Energy bounds for the spin-½ Heisenberg chain with copper-mean bonds

An infinite chain has spins Sₙ of length ½ (ħ = 1). A bond of type A adds Sₙ·Sₙ₊₁ to H, and one of type B adds 0.5 Sₙ·Sₙ₊₁. The letters are those of the infinite word that A → ABB, B → A generates. Bound the ground-state energy per site, e.

Bounds are rounded outwards (lower ones down, upper ones up). Gaps come from the printed bounds.

The word begins ABBAAABBABBABBAAABBAAABB. The letter counts transform by [[1, 1], [2, 0]], with leading eigenvalue 2, so A and B have frequencies 1/2 and 1/2. Counting longer words in the substituted ones gives theirs likewise. Share each term equally among the windows of three spins that hold it. H is the sum of the windows' operators, so e is at least the mean of their lowest levels.

bonds | frequency | operator | lowest level
AA | 1/4 | 0.5 S₁·S₂ + 0.5 S₂·S₃ | −0.5
AB | 1/4 | 0.5 S₁·S₂ + 0.25 S₂·S₃ | −(3 + 2√3)/16 ≈ −0.40401
BA | 1/4 | 0.25 S₁·S₂ + 0.5 S₂·S₃ | −(3 + 2√3)/16 ≈ −0.40401
BB | 1/4 | 0.25 S₁·S₂ + 0.25 S₂·S₃ | −0.25

So e ≥ −0.3896.

On four spins equal shares give −0.4098. Shares may depend on the word, if they still add up along the chain. These optimized and rounded ones do better:

bonds | frequency | operator | lowest level
AAA | 1/8 | 0.25 S₁·S₂ + 0.5 S₂·S₃ + 0.25 S₃·S₄ | −0.5
AAB | 1/8 | 0.25 S₁·S₂ + 0.5 S₂·S₃ + 0.25 S₃·S₄ | −0.5
ABB | 1/4 | 0.25 S₁·S₂ + 0.25 S₂·S₃ | −0.25
BAA | 1/8 | 0.25 S₁·S₂ + 0.5 S₂·S₃ + 0.25 S₃·S₄ | −0.5
BAB | 1/8 | 0.25 S₁·S₂ + 0.5 S₂·S₃ + 0.25 S₃·S₄ | −0.5
BBA | 1/4 | 0.25 S₂·S₃ + 0.25 S₃·S₄ | −0.25

So e ≥ −0.3750.

On five spins equal shares give −0.3741. These optimized and rounded ones do better:

bonds | frequency | operator | lowest level
AAAB | 1/8 | 0.25 S₁·S₂ + 0.45 S₂·S₃ + 0.6 S₃·S₄ + 0.3 S₄·S₅ | −0.75139
AABB | 1/8 | 0.05 S₁·S₂ + 0.15 S₂·S₃ + 0.15 S₃·S₄ + 0.05 S₄·S₅ | −0.18793
ABBA | 1/4 | 0 | 0
BAAA | 1/8 | 0.3 S₁·S₂ + 0.6 S₂·S₃ + 0.45 S₃·S₄ + 0.25 S₄·S₅ | −0.75139
BABB | 1/8 | 0.2 S₁·S₂ + 0.5 S₂·S₃ + 0.25 S₃·S₄ + 0.05 S₄·S₅ | −0.48271
BBAA | 1/8 | 0.05 S₁·S₂ + 0.15 S₂·S₃ + 0.15 S₃·S₄ + 0.05 S₄·S₅ | −0.18793
BBAB | 1/8 | 0.05 S₁·S₂ + 0.25 S₂·S₃ + 0.5 S₃·S₄ + 0.2 S₄·S₅ | −0.48271

So e ≥ −0.3556.

From above, cut the chain into blocks in symmetrized ground states, so that cut bonds average to zero. For example, open blocks have ground energies −0.750 for A, −0.375 for B, −1.616 for AAA, −1.286 for AAB, −1.161 for ABB and −1.000 for BAB. Optimized cuts give e ≤ −0.281 for blocks of up to 2 spins, −0.316 for 4, −0.330 for 6, −0.333 for 8, −0.334 for 10, −0.335 for 12 and −0.336 for 14. With up to six, the main blocks are BAAAB (38% of the spins), AAA (25%) and ABBAB (19%). After 10 substitutions A and B become blocks of 1365 and 683 spins that tile the chain with the frequencies of A and B. On them, matrix-product states of bond dimension 16 have energies of at most −466.518 and −233.290, so the mean energy over the mean length gives e ≤ −0.3417.

In the optimized lower bounds below, each window may pass to the next any operator on their common spins, which can beat the shares printed above. A gap is the distance to −0.3417, as a fraction of |e| ≈ 0.3417.

spins | words | equal shares | gap | optimized | gap | time
3 | 4 | −0.3896 | 14% | −0.3896 | 14% | 0.1 s
4 | 6 | −0.4098 | 20% | −0.3750 | 9.7% | 0.2 s
5 | 7 | −0.3741 | 9.5% | −0.355 | 3.9% | 0.4 s
6 | 8 | −0.382 | 12% | −0.355 | 3.9% | 0.5 s
7 | 10 | −0.367 | 7.4% | −0.3491 | 2.2% | 1 s
8 | 12 | −0.370 | 8.3% | −0.3487 | 2.0% | 5 s

Hence −0.3487 ≤ e ≤ −0.3417. The lower bound comes from the optimized windows of eight spins in this table, by a separate certificate that is not printed.